Proving the ground-state spin of a ligand-bridged ring of ions of spin 1, 1/2 and 1/2, with a hole as the crystal field varies

The cluster has seven orbitals and nine electrons, with model parameters in eV:
- ion A: orbitals d₁ and d₂ at ε = −4.8; U = 4, J = 0.6
- ligands L, M and P: orbital p at ε = −4; U = 4
- ions B and C: orbital d₁ at ε = −2; U = 4
Each atom has Σ εᵢnᵢ + U Σ nᵢ↑nᵢ↓, plus Kanamori's (U − 5J/2)nᵢnⱼ − 2J Sᵢ·Sⱼ + J(c†ᵢ↑c†ᵢ↓cⱼ↓cⱼ↑ + h.c.) for each pair of its orbitals. The hopping −t Σσ (c†ᵢσ cⱼσ + h.c.) has t = 1.2 for A(d₁)–L(p), B(d₁)–L(p), B(d₁)–M(p), C(d₁)–M(p), C(d₁)–P(p) and A(d₁)–P(p).

Let H(λ) be this Hamiltonian with λ eV added to the level of A(d₂). E(S) is the finite model's lowest energy with nine electrons and total spin S. Which spin is lowest at each point of 1.5 ≤ λ ≤ 4?

Lower bounds are rounded down, intervals where the spin is proved are rounded inwards, and those that contain a crossing outwards. Percentages come from the printed intervals.

Values on a grid prove nothing in between, but each E is a minimum of functions linear in λ, and so is concave. It therefore lies above the chord through any two lower bounds, between their points, and below the straight line ⟨H(λ)⟩ of any one trial state, whose slope is that state's occupation of the raised orbitals. The lower bounds below come from verified Cholesky factorizations (the numbers of multiplets are 490 for S = 1/2 and 224 for S = 3/2; 0.3 s in all), and the lines from the lowest state at each point, rounded upwards.

λ | E(1/2) ≥ | line above E(1/2) | E(3/2) ≥ | line above E(3/2) | other spins ≥
1.5 | −26.2264 | −27.7263 + 1.0001λ | −26.3777 | −27.8776 + 1.0001λ | −24.0621
2 | −25.7264 | −27.7263 + 1.0001λ | −25.8777 | −27.8776 + 1.0001λ | −23.5621
2.28 | −25.5722 | −25.6579 + 0.0377λ | −25.5977 | −27.8776 + 1.0001λ | −23.2821
2.4 | −25.5680 | −25.6468 + 0.0329λ | −25.4777 | −27.8776 + 1.0001λ | −23.1621
4 | −25.5394 | −25.5787 + 0.0099λ | −24.6746 | −24.6971 + 0.0057λ | −21.5621

The lines above E(1/2) from λ = 2.4 and 4 meet at λ ≈ 2.9609, at a height of −25.5494. The nearest rival chord, under E(3/2), is at −25.1962 there and clears both ends too, so S = 1/2 on that whole interval. Between λ = 2.28 and 2.4, the chord under E(1/2) minus the line −27.8776 + 1.0001λ above E(3/2) goes from 0.025172 to −0.09064, which gives S = 3/2 from 2.28 up to 2.3060. Between λ = 2.4 and 2.28, the chord under E(3/2) minus the line −25.6468 + 0.0329λ above E(1/2) goes from 0.09014 to −0.025912, which gives S = 1/2 from 2.4 down to 2.307. The points were chosen one at a time, each near the middle of a long stretch that was still open. Using every interval's chords and the lines from its two ends, they decide this much:

point added | proved | share of the range left open
1.5 and 4 | S = 3/2 on (1.5, 1.7); S = 1/2 on (2.72, 4) | 41%
2 | S = 3/2 on (1.5, 2.16); S = 1/2 on (2.54, 4) | 15%
2.4 | S = 3/2 on (1.5, 2.249); S = 1/2 on (2.307, 4) | 2.3%
2.28 | S = 3/2 on (1.5, 2.306); S = 1/2 on (2.3068, 4) | 0.032%

The quartet and the doublet cross somewhere in 2.3060 ≤ λ ≤ 2.3068. At λ = 2.28 their lines' slopes are 1.0001 and 0.0377, so raising λ favours the doublet.